The ⁵K terms of g¹² with Coulomb repulsion on a sphere: a test of Hund's first rule by pair counting

Twelve electrons occupy the 18 states of one l = 4 shell, without spin–orbit coupling. With n_λ the number of pairs of orbital angular momentum λ,
H = 100 n₀ + 17 n₁ + 20 n₂ − 7 n₃ − n₄ − 17 n₅ − 6 n₆ − 18 n₇ + 20 n₈,
scaled and rounded from Coulomb repulsion on a sphere's surface, less its monopole part. Bound E, the lowest of the eight ⁵K terms, and compare it with the term that Hund's rules pick.

Bounds are rounded outwards (lower ones down, upper ones up), the certificate's collected terms down, and the distance to Hund's term up. Gaps and percentages come from the printed numbers.

Hund's term ⁷M occurs once and contains the determinant with m = 4, …, −4 up and m = 4, 3, 2 down. That has n₀ = 1/3, n₁ = 4, n₂ = 5/3, n₃ = 28/3, n₄ = 3, n₅ = 599/39, n₆ = 13/3, n₇ = 290/13 and n₈ = 17/3, so E(⁷M) ≈ −508.97.

Minimizing ⟨H⟩ over mean n_λ ≥ 0, under conditions that every state obeys, bounds E from below. Of the 66 pairs, spin 2 makes Y = n₁ + n₃ + n₅ + n₇ = S(S + 1)/2 + 3·12·10/8 = 48 triplets. L = 7 fixes X = 2 n₁ + 6 n₂ + 12 n₃ + 20 n₄ + 30 n₅ + 42 n₆ + 56 n₇ + 72 n₈ at 56 + 12·10·20 = 2456. So E ≥ −934.0, at n₅ = 38, n₆ = 18 and n₇ = 10. The squares of the charge and spin multipoles of rank k ≤ 8 can't be negative: G_k = 12 + 2 Σ R_k n_λ ≥ 0 and G′_k = 36 + 2 (Σ_(λ odd) − 3 Σ_(λ even)) R_k n_λ ≥ 0, with the 6j symbol R_k = 9(−1)^λ{4 4 λ; 4 4 k}. The six holes form pairs too. In a channel of w = 2λ + 1 (singlet) or 3(2λ + 1) (triplet) states, reordering the operators counts h_λ = n_λ + w(1 − 2·12/18) ≥ 0 of them, so n₀ ≥ 1/3, n₁ ≥ 3, n₂ ≥ 5/3, n₃ ≥ 7, n₄ ≥ 3, n₅ ≥ 11, n₆ ≥ 13/3, n₇ ≥ 15 and n₈ ≥ 17/3. With v particles unpaired (the seniority), the quasi-spin Casimir gives n₀ = (12 − v)(8 − v)/36. The levels divide into 1 with v = 4 and 7 with v = 6, so n₀ ≤ 8/9.

Each step imposes the violated condition that raises the bound most. Only the closest runners-up are named, and bounds come from the unrounded minima.
1. G₂ = 12 + (1540 n₀ + 1309 n₁ + 883 n₂ + 334 n₃ − 230 n₄ − 665 n₅ − 791 n₆ − 392 n₇ + 784 n₈)/770 is −44.4 there. Imposing G₂ ≥ 0 gives E ≥ −662.3, at n₃ ≈ 15.95, n₄ ≈ 15.89, n₇ ≈ 32.05 and n₈ ≈ 2.11. In its place, n₈ ≥ 17/3 would give −780.2, n₁ ≥ 3 would give −835.3 and G′₆ (which was −20) would give −843.3.
2. G₄ = 12 + (2002 n₀ + 1001 n₁ − 299 n₂ − 949 n₃ − 467 n₄ + 581 n₅ + 721 n₆ − 784 n₇ + 196 n₈)/1001 is −35.2 there. Imposing G₄ ≥ 0 gives E ≥ −533.5, at n₁ ≈ 8.34, n₃ ≈ 12.47, n₆ ≈ 17.64, n₇ ≈ 27.19 and n₈ ≈ 0.365. In its place, n₅ ≥ 11 would give −582.6, n₈ ≥ 17/3 would give −593.6 and G′₇ (which was −18) would give −617.4.
3. Imposing n₀ ≥ 1/3 gives E ≥ −512.9, at n₀ = 1/3, n₁ ≈ 8.05, n₃ = 62/5, n₆ = 733/42, n₇ ≈ 27.55 and n₈ = 3/14. In its place, n₅ ≥ 11 would give −520.4.
4. Imposing n₅ ≥ 11 gives E ≥ −499.9, at n₀ = 1/3, n₁ ≈ 1.92, n₃ = 88/5, n₅ = 11, n₆ ≈ 11.32, n₇ = 367/21 and n₈ = 222/35. In its place, n₈ ≥ 17/3 would give −501.3.
5. Imposing n₂ ≥ 5/3 gives E ≥ −497.2, at n₀ = 1/3, n₁ ≈ 2.34, n₂ = 5/3, n₃ = 526/35, n₅ = 11, n₆ ≈ 10.69, n₇ ≈ 19.64 and n₈ ≈ 5.31. In its place, G′₄ (which was −16) would give −499.0.
6. Imposing n₈ ≥ 17/3 gives E ≥ −496.5, at n₀ = 1/3, n₁ ≈ 1.98, n₂ = 5/3, n₃ ≈ 15.33, n₅ ≈ 11.64, n₆ = 31/3, n₇ ≈ 19.05 and n₈ = 17/3. In its place, n₄ ≥ 3 would give −496.6.
7. Imposing n₁ ≥ 3 gives E ≥ −492.1, at n₀ = 1/3, n₁ = 3, n₂ = 5/3, n₃ ≈ 9.78, n₄ = 535/99, n₅ ≈ 14.34, n₆ = 488/99, n₇ ≈ 20.88 and n₈ = 17/3. In its place, G₇ (which was −5.3) would give −493.9.
Now all 25 hold. For a certificate, subtract the conditions with rounded multipliers, collect terms, and give all 66 pairs the lowest coefficient:
H ≥ H − 10.78 G₂ − 2.963 G₄ − 68.31 h₀ − 4.498 h₂ − 6.404 h₈ − 4.276 h₁ + 12.71 (Y − 48) + 0.03008 (X − 2456)
≥ −769.489 + 4.204 n₀ + 4.205 n₁ + 4.205 n₂ + 4.204 n₃ + 4.203 n₄ + 4.202 n₅ + 4.203 n₆ + 4.203 n₇ + 4.205 n₈
≥ −769.489 + 66·4.202 ≥ −492.2. The unrounded certificate, which isn't printed, proves the stronger −492.1.

The best ⁵K vector in 35 determinants, with n_λ ≈ 0.36, 3.94, 2.00, 9.13, 4.00, 14.19, 5.97, 20.74, 5.68, gives E ≤ −461.7. Its excess of 30.5 over −492.2 comes from the certificate's terms (multiplier times value in the unrounded state), led by 10.78·1.32 for G₂ (47%), 2.963·2.95 for G₄ (29%), 4.276·0.945 for h₁ (13%), 68.31·0.0251 for h₀ (6%) and 4.498·0.328 for h₂ (5%). The linear program (6 ms) leaves a gap of 64% of 47.3, that vector's distance to ⁷M. For O cubic in the fermion operators, O†O + OO† ≥ 0 has no three-body part. These T1 and T2 conditions (0.1 s) raise the bound to −477.1 (gap 33%).
So 31.8 ≤ E − E(⁷M) ≤ 47.3, with the lower bound from the run with T1 and T2, whose own certificate isn't printed. The ⁵K terms obey Hund's first rule, as is proved from step 4 on.

Lower and upper bounds on the lowest term of each of these types, measured from ⁷M:
term | how many | linear program | + T1, T2 | at most
⁵F | 7 | 20.9 | 37.4 | 58.1
⁵G | 10 | 19.9 | 36.2 | 52.0
⁵H | 9 | 18.7 | 34.9 | 51.7
⁵I | 10 | 17.3 | 33.5 | 52.3
⁵K | 8 | 16.8 | 31.8 | 47.3
⁵L | 8 | 16.3 | 30.2 | 49.1
⁵M | 5 | 15.8 | 29.8 | 52.6
⁵N | 5 | 15.2 | 30.9 | 46.5
⁵O | 3 | 15.4 | 32.1 | 49.1